Contact wells on a line

(a) A particle on the line has H = −d²/dx² − Σgᵢδ(x − xᵢ) (ħ²/2m = 1), with g = (1, 3, 1, 3, 2) at the points 0, 1, 2, 3, 4. Enclose the lowest energy E₀.
(b) As in (a), with g = (1, 3, 1, 3, 3).

Bounds are rounded outwards (lower ones down, upper ones up). Gaps and percentages come from the rounded numbers as printed.

(a) At fixed values v on the wells, the least ∫(ψ′² + κ²ψ²) is κv·Mv. A stretch of length L adds coth κL to M's diagonal at both ends and −1/sinh κL between them, and a half-line adds 1. So E₀ ≥ −κ² exactly when κM − diag g ≥ 0, and as no off-diagonal entry is positive it is enough that κ(Mv)ᵢ ≥ gᵢvᵢ for one positive v. Rational e^κ makes M rational.

κ = ln 8 gives (coth, 1/sinh) = (65/63, 16/63) for L = 1. With v = (1, 1, 1, 1, 1),
  (16/9) ln 8 ≥ 1, as (Mv)₁ = 128/63 − 16/63 = 16/9
  (14/9) ln 8 ≥ 3, as (Mv)₂ = −16/63 + 130/63 − 16/63 = 14/9
  (14/9) ln 8 ≥ 1, as (Mv)₃ = −16/63 + 130/63 − 16/63 = 14/9
  (14/9) ln 8 ≥ 3, as (Mv)₄ = −16/63 + 130/63 − 16/63 = 14/9
  (16/9) ln 8 ≥ 2, as (Mv)₅ = −16/63 + 128/63 = 16/9
so E₀ ≥ −ln²8 > −4.33.

κ = ln(11/2) gives (coth, 1/sinh) = (125/117, 44/117) for L = 1. With v = (1, 2, 1, 2, 1),
  (154/117) ln(11/2) ≥ 1, as (Mv)₁ = 242/117 − 88/117 = 154/117
  (412/117) ln(11/2) ≥ 6, as (Mv)₂ = −44/117 + 500/117 − 44/117 = 412/117
  (74/117) ln(11/2) ≥ 1, as (Mv)₃ = −88/117 + 250/117 − 88/117 = 74/117
  (412/117) ln(11/2) ≥ 6, as (Mv)₄ = −44/117 + 500/117 − 44/117 = 412/117
  (154/117) ln(11/2) ≥ 2, as (Mv)₅ = −88/117 + 242/117 = 154/117
so E₀ ≥ −ln²(11/2) > −2.91.

κ = ln 5 gives (coth, 1/sinh) = (13/12, 5/12) for L = 1. Then v = (0, 1, 1, 2, 1) has Mv = (−5/12, 7/4, 11/12, 7/2, 5/4), and κv·Mv = (7/4 + 11/12 + 7 + 5/4) ln 5 < 3 + 1 + 12 + 2 = Σgv². So E₀ ≤ −ln²5 < −2.59.

So −2.91 ≤ E₀ ≤ −2.59, a gap of 12% of |E₀|. Numerically (uncertified) E₀ ≈ −2.770. On the same scale the lower bounds −4.33 and −2.91 miss it by 56% and 5.1%, and the upper by 6.5%.

(b) κ = ln 8 gives (coth, 1/sinh) = (65/63, 16/63) for L = 1. With v = (1, 1, 1, 1, 1),
  (16/9) ln 8 ≥ 1, as (Mv)₁ = 128/63 − 16/63 = 16/9
  (14/9) ln 8 ≥ 3, as (Mv)₂ = −16/63 + 130/63 − 16/63 = 14/9
  (14/9) ln 8 ≥ 1, as (Mv)₃ = −16/63 + 130/63 − 16/63 = 14/9
  (14/9) ln 8 ≥ 3, as (Mv)₄ = −16/63 + 130/63 − 16/63 = 14/9
  (16/9) ln 8 ≥ 3, as (Mv)₅ = −16/63 + 128/63 = 16/9
so E₀ ≥ −ln²8 > −4.325.

κ = ln 6 gives (coth, 1/sinh) = (37/35, 12/35) for L = 1. With v = (1, 4, 4, 13, 12),
  (24/35) ln 6 ≥ 1, as (Mv)₁ = 72/35 − 48/35 = 24/35
  (236/35) ln 6 ≥ 12, as (Mv)₂ = −12/35 + 296/35 − 48/35 = 236/35
  (92/35) ln 6 ≥ 4, as (Mv)₃ = −48/35 + 296/35 − 156/35 = 92/35
  22 ln 6 ≥ 39, as (Mv)₄ = −48/35 + 962/35 − 144/35 = 22
  (708/35) ln 6 ≥ 36, as (Mv)₅ = −156/35 + 864/35 = 708/35
so E₀ ≥ −ln²6 > −3.211.

κ = ln(11/2) gives (coth, 1/sinh) = (125/117, 44/117) for L = 1. Then v = (0, 0, 0, 1, 1) has Mv = (0, 0, −44/117, 206/117, 22/13), and κv·Mv = (206/117 + 22/13) ln(11/2) < 3 + 3 = Σgv². So E₀ ≤ −ln²(11/2) < −2.906.

So −3.211 ≤ E₀ ≤ −2.906, a gap of 9.7% of |E₀|. Numerically (uncertified) E₀ ≈ −3.1550. On the same scale the lower bounds −4.325 and −3.211 miss it by 37% and 1.8%, and the upper by 7.9%.